Casimir inequalities for a spin-½ Heisenberg strip with three sites, one square and five hexagons per cell

Each cell n ∈ ℤ has spins aₙ, bₙ and cₙ of length ½ (ħ = 1), and

H = Σₙ [4 aₙ·bₙ + 3 (aₙ·aₙ₊₁ + bₙ·bₙ₊₁ + bₙ·cₙ₊₁ + cₙ·aₙ₊₂)].

Bound the ground-state energy per cell, e, in exact rationals by adding angular momenta.

Bounds and percentage ranges are rounded outwards (lower ends down, upper ends up). The gap and percentages come from the printed bounds.

Averaged over n, let x = ⟨aₙ·bₙ⟩, y = ⟨aₙ·aₙ₊₁ + bₙ·bₙ₊₁⟩/2 and z = ⟨bₙ·cₙ₊₁ + cₙ·aₙ₊₂⟩/2, so that e = 4x + 6y + 6z. A block here is two groups of spins, with one coupling inside each and one between them. The pairs in a group of total length A add up to [A(A + 1) − Σs(s + 1)]/2, and groups of lengths A ≥ B have a scalar product in [−B(A + 1), AB]. A block's lowest level, averaged over its images under the lattice's symmetries, is a linear inequality on the means, and a linear program combines these.

Single bonds give x ≥ −3/4, y ≥ −3/4 and z ≥ −3/4, so e ≥ −3 − 9/2 − 9/2 = −12.

Blocks of three spins:
- a₁·(b₁ + a₂) ≥ −½×(1 + 1), so x + y ≥ −1 (the last optimum had −3/2).
- a₂·(a₁ + a₃) ≥ −½×(1 + 1), so y ≥ −1/2 (was −3/4).
- c₂·(b₁ + a₄) ≥ −½×(1 + 1), so z ≥ −1/2 (was −3/4).
Then e = 4(x + y) + 2y + 6z ≥ −4 − 1 − 3 = −8. An optimal point is x = −1/2, y = −1/2, z = −1/2.

Blocks of four spins:
- b₁·(a₁ + b₂ + c₂) ≥ −½×(3/2 + 1), so x + y + z ≥ −5/4 (was −3/2).
- b₂·(b₁ + b₃ + c₃) ≥ −½×(3/2 + 1), so 2y + z ≥ −5/4 (was −3/2).
Then e = 4(x + y + z) + (2y + z) + z ≥ −5 − 5/4 − 1/2 = −27/4 = −6.75. An optimal point is x = −3/8, y = −3/8, z = −1/2.

Blocks of five spins:
- b₂·(b₁ + a₂ + b₃ + c₃) ≥ −½×(2 + 1), so x + 2y + z ≥ −3/2 (was −13/8).
Then e = 2(x + y + z) + 2(x + 2y + z) + 2z ≥ −5/2 − 3 − 1 = −13/2 = −6.5. An optimal point is x = −1/2, y = −1/4, z = −1/2. Such blocks of six gain nothing in x, y and z alone.

All two-group blocks of up to six among nine consecutive spins (ordered a₁, b₁, c₁, a₂, …), with 16 unknowns, stay at −13/2.

From above, take products of blocks in which two groups at full length are coupled to their least total spin. The projection theorem gives the moments, and a bond between blocks has their product. Periods of 1, 2 and 3 cells were searched.
- Single spins, repeated every two cells: point a₁, b₂, c₂ up and b₁, c₁, a₂ down. Then x = −1/4, y = −1/4 and z = −1/4, so e ≤ −4.
- Pairs: nothing lower was found.
- Up to five spins, repeated every two cells: couple a₁ + c₂ (spin 1) with b₁ to total spin ½, pointing up, so that, for example, ⟨a₁·b₁⟩ = −1/2, ⟨aᶻ₁⟩ = 1/3 and ⟨bᶻ₁⟩ = −1/6; likewise a₂ + c₃ with b₂, pointing down. Then x = −1/2, y = (−2×1/9 − 2×1/36)/4 = −5/72 and z = (−2×1/2 − 2×1/9)/4 = −11/36, so e ≤ −17/4 = −4.25.

Numerically, locally translation-invariant density matrices on 11 spins certify e ≥ −5.893 (0.9 s for the best cluster tried), and a matrix-product state of bond dimension 32 certifies e ≤ −5.570 (1 s). The gap between the rational bounds −13/2 and −17/4 is 2.25, about 40% of |e| ≈ 5.570. By the numerical bounds, the rational lower bound's own error is 26 to 42% of that gap.

The matrix-product state has x = −0.3703, y = −0.2912 and z = −0.3903 (uncertified). Its excess over −13/2, which includes its own error, is the sum of each inequality's slack times its multiplier:

inequality | slack | multiplier | product
x + y + z ≥ −5/4 | 0.1982 | 2 | 0.3964
x + 2y + z ≥ −3/2 | 0.1570 | 2 | 0.3140
z ≥ −1/2 | 0.1097 | 2 | 0.2194

These products, from the rounded means, add up to 0.9298.

With coupling J on the y and z bonds, e = 4x + 2Jy + 2Jz. The inequalities above give:

J | optimal x, y, z | e ≥
0 to 2 | −3/4, −1/4, −1/4 | −3 − J
2 to 4 | −1/2, −1/4, −1/2 | −2 − (3/2)J
4 to 16 | −1/4, −3/8, −1/2 | −1 − (7/4)J